At which order in the interaction does each density-matrix bound fail? The nitronium ion (NO₂⁺), (12e, 10o)

The model geometry is linear, with these bond lengths in Å: each N–O 1.11. H is the Coulomb Hamiltonian of 12 electrons in the 10 active orbitals of a ¹Ag CASSCF/cc-pVDZ solution, with 5 inner orbitals (3 ag, 2 b₁u) kept full. The orbitals listed are the canonical Hartree–Fock orbitals of this H. This finite model is defined by its integrals in double precision, and its lower bounds say nothing about the continuum.

Orbitals (D2h labels; main atomic weights):
1 (ag): σ(N–O); O 2p 55%, N 2s 41%
2 (b₁u): σ(N–O); O 2p 58%, N 2p 39%
3 (b₂u), 4 (b₃u): π(N–O); O 2p 49%, N 2p 49%
5 (b₂g), 6 (b₃g): nonbonding π; O 2p 99%
7 (b₂u), 8 (b₃u): π*(N–O); N 2p 51%, O 2p 47%
9 (ag): σ*(N–O); N 2s 49%, O 2p 38%
10 (b₁u): σ*(N–O); N 2p 38%, O 2p 31%, non-valence 12%

The determinant Φ with occupations |2222220000⟩ lies at −203.6980 hartree. E is H's lowest singlet eigenvalue, in millihartree (mEh) from there, and −E will be called the correlation energy. Now let F be Φ's Fock operator and H(λ) = F + λ(H − F), with integrals again in double precision. E(λ) is its lowest singlet eigenvalue minus ⟨Φ|H(λ)|Φ⟩. How do the lower bounds on E(λ)/λ² depend on λ?

Energy bounds are rounded outwards (lower ones down, upper ones up). The gaps and percentages that follow come from the printed numbers.

⟨H⟩ is linear in the one- and two-electron density matrices (the moments), so its minimum under conditions that every state obeys is a lower bound, here certified in interval arithmetic. The minimizing moments are called the optimum. With annihilators a, occupations n = a†a and their total N, ⟨B†B⟩ ≥ 0 for any linear combination B of monomials aa (D), a†a† (Q) or a†a (G). For aaa (T1) or a†aa (T2), the three-electron terms cancel in ⟨B†B + BB†⟩ ≥ 0. The moments are spin-invariant, and obey the sum rules ⟨X(N − 12)⟩ = ⟨XS_z⟩ = 0 for X = 1 or a†a.

The orbital energies are −1648, −1455, −1197, −1197, −915, −915, −152, −152, 221, 908 mEh. As λ → 0, E/λ² tends to the MP2 energy. In it, moving electrons i,j → a,b gives −c(x² + y² − xy)/Δ, with the repulsion integrals x = (i,a|j,b) and y = (i,b|j,a), the rise Δ in orbital energies, and c = 1, 2 or 4 orderings of the indices. The largest terms are:
5,6 → 7,8: (5,7|6,8) = 12 and (5,8|6,7) = 142, so −4×(12² + 142² − 12×142)/1526 = −48.8
3,4 → 7,8: (3,7|4,8) = 110 and (3,8|4,7) = 15, so −4×(110² + 15² − 110×15)/2090 = −20.4
2,5 → 8,9: (2,8|5,9) = 8 and (2,9|5,8) = 113, so −4×(8² + 113² − 8×113)/2439 = −19.6
2,6 → 7,9: (2,7|6,9) = 8 and (2,9|6,7) = 113, so −4×(8² + 113² − 8×113)/2439 = −19.6
5,5 → 8,8: (5,8|5,8) = 166, so −166²/1526 = −18.1
6,6 → 7,7: (6,7|6,7) = 166, so −166²/1526 = −18.1
2,3 → 7,10: (2,7|3,10) = −13 and (2,10|3,7) = −114, so −4×(13² + 114² − 13×114)/3408 = −13.7
From unrounded integrals, all terms add up to −251.44 (uncertified).

Bounds on E/λ², from above by the numerically exact full-CI state Ψ, with each gap as a share of that correlation energy. Pauli caps each spin orbital at one electron, and – was not solved.
λ | weight of Φ | upper | D+Pauli | DQ | DG | DQG | DQG+T1 | DQG+T1+T2
1/32 | 0.99989 | −250.63 | −318687 (127054%) | −1333 (432%) | −290.6 (16%) | −262.91 (4.9%) | −256.53 (2.4%) | –
1/16 | 0.99955 | −249.90 | −161902 (64687%) | −1332 (433%) | −290.5 (16%) | −262.37 (5.0%) | −255.93 (2.4%) | –
1/8 | 0.9982 | −248.6222 | −83416 (33451%) | −1331 (435%) | −290.4 (17%) | −261.57 (5.2%) | −255.01 (2.6%) | −248.6320 (0.0039%)
1/4 | 0.9930 | −246.7197 | −43898 (17693%) | −1339 (443%) | −291.0 (18%) | −260.92 (5.8%) | −254.11 (3.0%) | −246.7699 (0.020%)
1/2 | 0.9721 | −245.162 | −23680 (9559%) | −1388 (466%) | −294.6 (20%) | −262.90 (7.2%) | −255.46 (4.2%) | −245.434 (0.11%)
1 | 0.881 | −249.633 | −13013 (5113%) | −1690 (577%) | −311.6 (25%) | −277.9 (11%) | −269.24 (7.9%) | −251.411 (0.71%)
2 | 0.295 | −299.3 | −7232 (2316%) | −2294 (666%) | −426.9 (43%) | −362.6 (21%) | −352.4 (18%) | −325.3 (8.7%)
−1/2 | 0.9618 | −277.258 | −37252 (13336%) | −1586 (472%) | −321.4 (16%) | −298.6 (7.7%) | −289.56 (4.4%) | −277.810 (0.20%)
−1 | 0.713 | −358.93 | −20909 (5725%) | −3427 (855%) | −447.0 (25%) | −426.5 (19%) | −404.3 (13%) | −366.82 (2.2%)
seconds at λ = 1 | – | – | 0.06 | 0.07 | 0.1 | 0.1 | 0.4 | 2.6

If a gap in E goes as λᵖ, then doubling λ multiplies the gap in E/λ² by 2ᵖ⁻².
conditions | λ | p
D+Pauli | 1/32 to 1/16 | 2 + log₂(161652.1/318436.37) = 1.0
DQ | 1/32 to 1/16 | 2 + log₂(1082.1/1082.37) = 2.0
DG | 1/32 to 1/16 | 2 + log₂(40.6/39.97) = 2.0
DQG | 1/32 to 1/16 | 2 + log₂(12.47/12.28) = 2.0
DQG+T1 | 1/32 to 1/16 | 2 + log₂(6.03/5.90) = 2.0
DQG+T1+T2 | 1/8 to 1/4 | 2 + log₂(0.0502/0.0098) = 4.4
To judge by these couplings: D+Pauli fails already at first order; DQ, DG, DQG and DQG+T1 get the second-order (MP2) term wrong; DQG+T1+T2 has an error that falls much faster than λ².

An eigenvalue is the least value of a condition's mean square over B with coefficients of norm 1. These are uncertified, like the moments below (– if above −10⁻⁵).
λ | 1/8 | 1/4 | 1/2 | 1 | 2 | −1/2 | −1
G at the DQ optimum | −0.038 | −0.13 | −0.45 | −1.6 | −3.0 | −0.52 | −2.8
T1 at the DQG optimum | −0.00005 | −0.00021 | −0.0010 | −0.0066 | −0.053 | −0.0013 | −0.0099
T2 at the DQG optimum | −0.00008 | −0.00034 | −0.0018 | −0.010 | −0.087 | −0.0021 | −0.032

At λ = 1/4, the DQ optimum violates G, for example on orbitals 9, 10 [σ*(N–O)]. Take B₁ = a†₁₀↑a₉↓ and B₂ = a†₉↑a₁₀↓.
rounded mean of | Ψ | DQ
B₁†B₁ = n₉↓(1−n₁₀↑) = n₉↓ − n₉↓n₁₀↑ | 0.001 | 0.004
B₂†B₂ = (1−n₉↑)n₁₀↓ = n₁₀↓ − n₉↑n₁₀↓ | 0.000 | −0.001
B₁†B₂ = a†₉↓a₁₀↑a†₉↑a₁₀↓ = −a†₉↑a†₉↓a₁₀↓a₁₀↑ | 0.000 | −0.006
The last column's −0.001 for B₂ is already impossible, and the cross term makes it worse. For B = B₁ + B₂, ⟨B†B⟩ = 0.004 − 0.001 − 2×0.006 = −0.009, against 0.001 in Ψ.

At λ = 1/4, the DQG optimum violates T1, for example on orbitals 1, 2 [σ(N–O)] and 10 [σ*(N–O)]. For B = a₁₀↑a₂↑a₁↑ (braces are anticommutators), {B†, B} = n₁↑n₂↑n₁₀↑ + (1−n₁↑)(1−n₂↑)(1−n₁₀↑) = 1 − n₁↑ − n₂↑ − n₁₀↑ + n₁↑n₂↑ + n₁↑n₁₀↑ + n₂↑n₁₀↑ has the mean 0.00002 in Ψ, but −0.00009 in that optimum.

At λ = 1/4, the DQG optimum violates T2, for example on orbitals 1, 2 [σ(N–O)] and 9, 10 [σ*(N–O)]. Take B₁ = a†₁₀↓a₉↑a₁↑ and B₂ = a†₁₀↓a₁₀↑a₂↑.
rounded mean of | Ψ | DQG
{B₁†, B₁} = n₁↑n₉↑(1−n₁₀↓) + (1−n₁↑)(1−n₉↑)n₁₀↓ = n₁₀↓ + n₁↑n₉↑ − n₁↑n₁₀↓ − n₉↑n₁₀↓ | 0.00063 | 0.00068
{B₂†, B₂} = n₂↑n₁₀↑(1−n₁₀↓) + (1−n₂↑)(1−n₁₀↑)n₁₀↓ | 0.00012 | 0.00002
{B₁†, B₂} = [(1−n₁₀↓) + n₁₀↓]a†₁↑a†₉↑a₁₀↑a₂↑ = a†₁↑a†₉↑a₁₀↑a₂↑ | 0.00023 | 0.00023
In the last column the cross term's size exceeds the Cauchy–Schwarz limit √(0.00068×0.00002) = 0.00012. For B = B₁ − 2B₂, ⟨B†B + BB†⟩ = 0.00068 + 4×0.00002 − 4×0.00023 = −0.00016, against 0.00019 in Ψ.

At λ = 2, the DQ optimum violates G, for example on orbitals 5 [nonbonding π] and 10 [σ*(N–O)]. For B = a†₅↑a₁₀↓, B†B = (1−n₅↑)n₁₀↓ = n₁₀↓ − n₅↑n₁₀↓ has the mean 0.017 in Ψ, but −0.414 in that optimum.

At λ = −1, the DG optimum violates Q, for example on orbitals 2 [σ(N–O)] and 9 [σ*(N–O)]. For B = a†₂↑a†₉↑, B†B = (1−n₂↑)(1−n₉↑) = 1 − n₂↑ − n₉↑ + n₂↑n₉↑ has the mean 0.005 in Ψ, but −0.004 in that optimum.

The DQ gap is 23 times the DG gap with repulsion (λ = 1), and 35 times it with attraction (λ = −1).